A Schur complement for the quantum Fredrickson–Andersen model on a square

The bonds ⟨ij⟩ are 1–2, 1–4, 2–3, 3–4. Each site is 0 or 1 (excited, at energy δ), and at least one is excited. A site flips with amplitude −g times its number of excited neighbours. Enclose the lowest eigenvalue E₀ for
  (a) g = 1; δ = 6
  (b) g = 3; δ = 8
  (c) g = 1; δ = 3
  (d) g = 1; δ = 12

Bounds, including intermediate ones, are rounded outwards (lower ones down, upper ones up). Percentages come from the rounded numbers as printed.

(a) No off-diagonal element is positive, so by Perron–Frobenius some ground state is nonnegative and has every symmetry. Up to the site permutations (1 2 3 4) and (1 3), the amplitudes (with their weights) are ψ₁ on 1000 (4), ψ₂ on 1100 (4), ψ₃ on 1010 (2), ψ₄ on 1110 (4), ψ₅ on 1111 (1). The weight w counts the configurations that share an amplitude. H is symmetric for the squared norm Σ wψ², and ⟨H⟩ = Σ wψ(Hψ)/Σ wψ². On the amplitudes, H acts as
  (Hψ)₁ = 6ψ₁ − 2ψ₂
  (Hψ)₂ = −2ψ₁ + 12ψ₂ − 2ψ₄
  (Hψ)₃ = 12ψ₃ − 4ψ₄
  (Hψ)₄ = −2ψ₂ − 2ψ₃ + 18ψ₄ − 2ψ₅
  (Hψ)₅ = −8ψ₄ + 24ψ₅

Single out ψ₁, which has the lowest diagonal entry. Call its index a, and write Hₐₖ for the coefficient of ψₖ in (Hψ)ₐ. The block Q of the other amplitudes has no positive off-diagonal element. So for any positive vector u, it exceeds the diagonal matrix of the ratios dₖ = (Qu)ₖ/uₖ by a sum of squares. Eliminating those amplitudes then proves H ≥ E, if E is below every dₖ and Σₖ HₐₖHₖₐ/(dₖ − E) ≤ Hₐₐ − E. With u = (1, …, 1) the ratios are 10, 8, 12, 16, and E = 5.17 passes:
  4/(10 − 5.17) ≤ 0.8282 ≤ 6 − 5.17 = 0.83.

With u = (3, 1, 1, 1) the ratios are 34/3, 8, 8, 16, and E = 5.33 passes:
  4/(34/3 − 5.33) ≤ 0.6663 ≤ 6 − 5.33 = 0.67.

For an upper bound, ψ = (28, 9, 1, 2, 1) has Hψ = (150, 48, 4, 14, 8) and ⟨H⟩ = (16800 + 1728 + 8 + 112 + 8)/(3136 + 324 + 2 + 16 + 1) ≤ 5.3625. Second-order perturbation theory, Hₐₐ − Σₖ HₐₖHₖₐ/(Hₖₖ − Hₐₐ), gives 6 − 2/3 ≈ 5.333, within the bounds.

Hence 5.33 ≤ E₀ ≤ 5.3625, a gap of 5.1% of the trial energy's depth below the best unsymmetrized configuration (at 6). Numerically (uncertified) E₀ ≈ 5.3611, so the lower bound has 96% of the slack.

(b) Now
  (Hψ)₁ = 8ψ₁ − 6ψ₂
  (Hψ)₂ = −6ψ₁ + 16ψ₂ − 6ψ₄
  (Hψ)₃ = 16ψ₃ − 12ψ₄
  (Hψ)₄ = −6ψ₂ − 6ψ₃ + 24ψ₄ − 6ψ₅
  (Hψ)₅ = −24ψ₄ + 32ψ₅

Single out ψ₁. With u = (1, …, 1) the ratios are 10, 4, 6, 8, and E = 2.82 passes:
  36/(10 − 2.82) ≤ 5.0140 ≤ 8 − 2.82 = 5.18.

With u = (21, 14, 14, 12) the ratios are 12, 4, 27/7, 4, and E = 3.67 passes:
  36/(12 − 3.67) ≤ 4.3218 ≤ 8 − 3.67 = 4.33.

For an upper bound, ψ = (11, 8, 5, 5, 4) has Hψ = (40, 32, 20, 18, 8) and ⟨H⟩ = (1760 + 1024 + 200 + 360 + 32)/(484 + 256 + 50 + 100 + 16) = 1688/453 ≤ 3.7263. Second-order perturbation theory gives 8 − 9/2 = 3.5, provably too low.

Hence 3.67 ≤ E₀ ≤ 3.7263, a gap of 1.3% of the trial energy's depth below the best unsymmetrized configuration (at 8). Numerically E₀ ≈ 3.7222, so the lower bound has 93% of the slack.

(c) Now
  (Hψ)₁ = 3ψ₁ − 2ψ₂
  (Hψ)₂ = −2ψ₁ + 6ψ₂ − 2ψ₄
  (Hψ)₃ = 6ψ₃ − 4ψ₄
  (Hψ)₄ = −2ψ₂ − 2ψ₃ + 9ψ₄ − 2ψ₅
  (Hψ)₅ = −8ψ₄ + 12ψ₅

Single out ψ₁. With u = (1, …, 1) the ratios are 4, 2, 3, 4, and E = 1.43 passes:
  4/(4 − 1.43) ≤ 1.5565 ≤ 3 − 1.43 = 1.57.

With u = (3, 2, 2, 2) the ratios are 14/3, 2, 2, 4, and E = 1.66 passes:
  4/(14/3 − 1.66) ≤ 1.3304 ≤ 3 − 1.66 = 1.34.

For an upper bound, ψ = (13, 8, 4, 4, 3) has Hψ = (23, 14, 8, 6, 4) and ⟨H⟩ = (1196 + 448 + 64 + 96 + 12)/(676 + 256 + 32 + 64 + 9) = 1816/1037 ≤ 1.7513. Second-order perturbation theory gives 3 − 4/3 ≈ 1.667, within the bounds.

Hence 1.66 ≤ E₀ ≤ 1.7513, a gap of 7.3% of the trial energy's depth below the best unsymmetrized configuration (at 3). Numerically E₀ ≈ 1.7498, so the lower bound has 98% of the slack.

(d) Now
  (Hψ)₁ = 12ψ₁ − 2ψ₂
  (Hψ)₂ = −2ψ₁ + 24ψ₂ − 2ψ₄
  (Hψ)₃ = 24ψ₃ − 4ψ₄
  (Hψ)₄ = −2ψ₂ − 2ψ₃ + 36ψ₄ − 2ψ₅
  (Hψ)₅ = −8ψ₄ + 48ψ₅

Single out ψ₁. With u = (1, …, 1) the ratios are 22, 20, 30, 40, and E = 11.61 passes:
  4/(22 − 11.61) ≤ 0.3850 ≤ 12 − 11.61 = 0.39.

With u = (2, 1, 1, 1) the ratios are 23, 20, 28, 40, and E = 11.64 passes:
  4/(23 − 11.64) ≤ 0.3522 ≤ 12 − 11.64 = 0.36.

For an upper bound, ψ = (6, 1, 0, 0, 0) has Hψ = (70, 12, 0, −2, 0) and ⟨H⟩ = (1680 + 48)/(144 + 4) = 432/37 ≤ 11.6757. Second-order perturbation theory gives 12 − 1/3 ≈ 11.667, within the bounds.

Hence 11.64 ≤ E₀ ≤ 11.6757, a gap of 11% of the trial energy's depth below the best unsymmetrized configuration (at 12). Numerically E₀ ≈ 11.6710, so the lower bound has 87% of the slack.